Zero-point energy of ²⁷Al¹³⁰Te from local energies

The ²Σ⁺ state of ²⁷Al¹³⁰Te, not rotating and with electron spin ignored, is modelled in cm⁻¹ on the whole line by

H = −1.698 d²/dx² + V, V = 22510y² + 1100y³ + 400y⁴, y = 1 − e⁻ˣ < 1.

Here x = 1.5(r − 2.395) for a bond length r in Å, and the reduced mass 22.341 u gives the kinetic coefficient K = 1.698. V was fitted to CCSD(T)/def2-TZVPP energies from 2.17 to 2.74 Å (rms error 3 cm⁻¹ about its unrounded minimum) and made to keep a single well outside that range; the rounded numbers define H.

Enclose the lowest eigenvalue E₀, and test the spectroscopic formulas for ²⁷Al¹³⁰Te against it. All claims are about this model, not about experiment.

Bounds, including any figure marked "at least", are rounded outwards (lower ones down, upper ones up). Slacks and percentages come from the printed numbers.

Expanding, V = 22510(x² − 0.9511x³ + 0.5278x⁴ + …). Perturbation theory then gives levels Y₀₀ + ωₑ(v + ½) − ωₑxₑ(v + ½)², with ωₑ = 2√(1.698·22510) = 391.0088490, ωₑxₑ = 1.5358782 and Dunham's constant Y₀₀ = 0.0000559.

A Morse curve D(y − η)² has levels (2v + 1)√(KD)(1 − η) − K(v + ½)². With D = 21761.8 and η = −0.00026, V minus that curve is about −0.001471 − 11.32y + 748.2y² + 1100y³ + 400y⁴, which is at least −0.044 (lowest at y = 0.007). So

E₀ ≥ √(1.698·21761.8)·1.00026 − 1.698/4 − 0.044 ≥ 191.80.

For A = d/dx + W(y), H = K A†A + U with U = V − KW² + K(1 − y)dW/dy, so E₀ ≥ min U. A linear W repeats the Morse comparison. A term wy² in W would cancel the 1100y³ at w ≈ 2.81, and keeps U bounded below for |w| < √(400/1.698) = 15.3. Take

W = −0.47557 + 115.134y + 2.812y²,
U ≈ 195.1135 − 0.002457y − 3.421y² + 0.5219y³ + 386.6y⁴.

U has minima 195.1059 at y = −0.067 and 195.1059 at y = 0.066, so E₀ ≥ 195.105. That removes 99.5% of the Morse bound's slack. It is still 0.015 under the best upper bound below, 195.1204664. In an uncertified grid solution the discarded K⟨A†A⟩ accounts for under 10⁻⁵ cm⁻¹, and the rest is the mean of U above the bound.

From above, take φ = exp(−114.64x − 115.1e⁻ˣ). Integrating by parts, 230.2⟨yⁿ⁺¹⟩ = (0.92 − n)⟨yⁿ⟩ + n⟨yⁿ⁻¹⟩, so ⟨y⟩ = 0.003997, ⟨y²⟩ = 0.0043426598, ⟨y³⟩ = 1.4348×10⁻⁵ and ⟨y⁴⟩ = 5.6465×10⁻⁵. The kinetic energy is 1.698·114.64/2, and

E₀ ≤ ⟨H⟩ ≈ 97.329360 + 97.753271 + 0.015783 + 0.022586, at most 195.12101.

The local energy Hφ/φ ≈ 195.081 − 15.64y + 14.88y² + 1100y³ + 400y⁴ has variance σ² = 0.59343. Also V ≥ 21770(y + 0.0007)² − 1, which puts E₁ above 572.3. Temple's inequality, E₀ ≥ ⟨H⟩ − σ²/(E₁ − ⟨H⟩), then lowers ⟨H⟩ by 0.59343/(572.3 − 195.12101) ≈ 0.001573, to E₀ ≥ 195.11942.

Now multiply φ by a polynomial F(y). Any positive ψ gives Barta's bound E₀ ≥ min Hψ/ψ, which is the factorization with W = −ψ′/ψ; a linear program chooses F for it. Temple's bound uses the F of lowest energy (Ritz's). Each slack is the distance below 195.1204664, relative to the anharmonic shift |E₀ − ωₑ/2| = 0.384.

degree ≤ | Barta | slack | Temple | slack | Ritz (upper) | time
0 | −2122.58 | 604000% | 195.11942 | 0.27% | 195.12101 | 200 ms
2 | 170.92 | 6300% | 195.1194 | 0.28% | 195.12098 | 400 ms
4 | 195.063 | 15% | 195.1204655 | 0.00023% | 195.1204666 | 400 ms
6 | 195.1183 | 0.56% | 195.1204663 | 2.6×10⁻⁵% | 195.1204664 | 600 ms
8 | 195.120440 | 0.0069% | 195.1204663 | 2.6×10⁻⁵% | 195.1204664 | 2.3 s

Barta's certificate for degree ≤ 6 is F = 1 + 0.015649y − 0.01056y² − 0.9434y³ − 0.977y⁴ − 0.63y⁵ + 1.55y⁶. Its local energy dips to 195.11851 at y = −0.131, 195.11840 at y = −0.011 and 195.11838 at y = 0.100, while φ has an rms width of 0.066 in y. Sturm's theorem shows that neither F nor (H − 195.1183)(Fφ)/φ has a root with y ≤ 1.

Barta's bound passes Temple's for φ alone at degree 8. For ²⁷Al¹³⁰Te the best enclosure is 195.1204663 ≤ E₀ ≤ 195.1204664 cm⁻¹. Hence ωₑ/2 = 195.504 is too high by at least 0.38, ωₑ/2 − ωₑxₑ/4 = 195.1204550 is too low by at least 1.1×10⁻⁵ and ωₑ/2 − ωₑxₑ/4 + Y₀₀ = 195.1205109 is too high by at least 4.4×10⁻⁵.

Gaps and ratios use the printed bounds unless stated. Intermediate decimals and uncertified values are each rounded from full precision, but the tested formulas use the printed constants. The final lower bound is the table's at degree 6, and the worked certificates are lower rungs.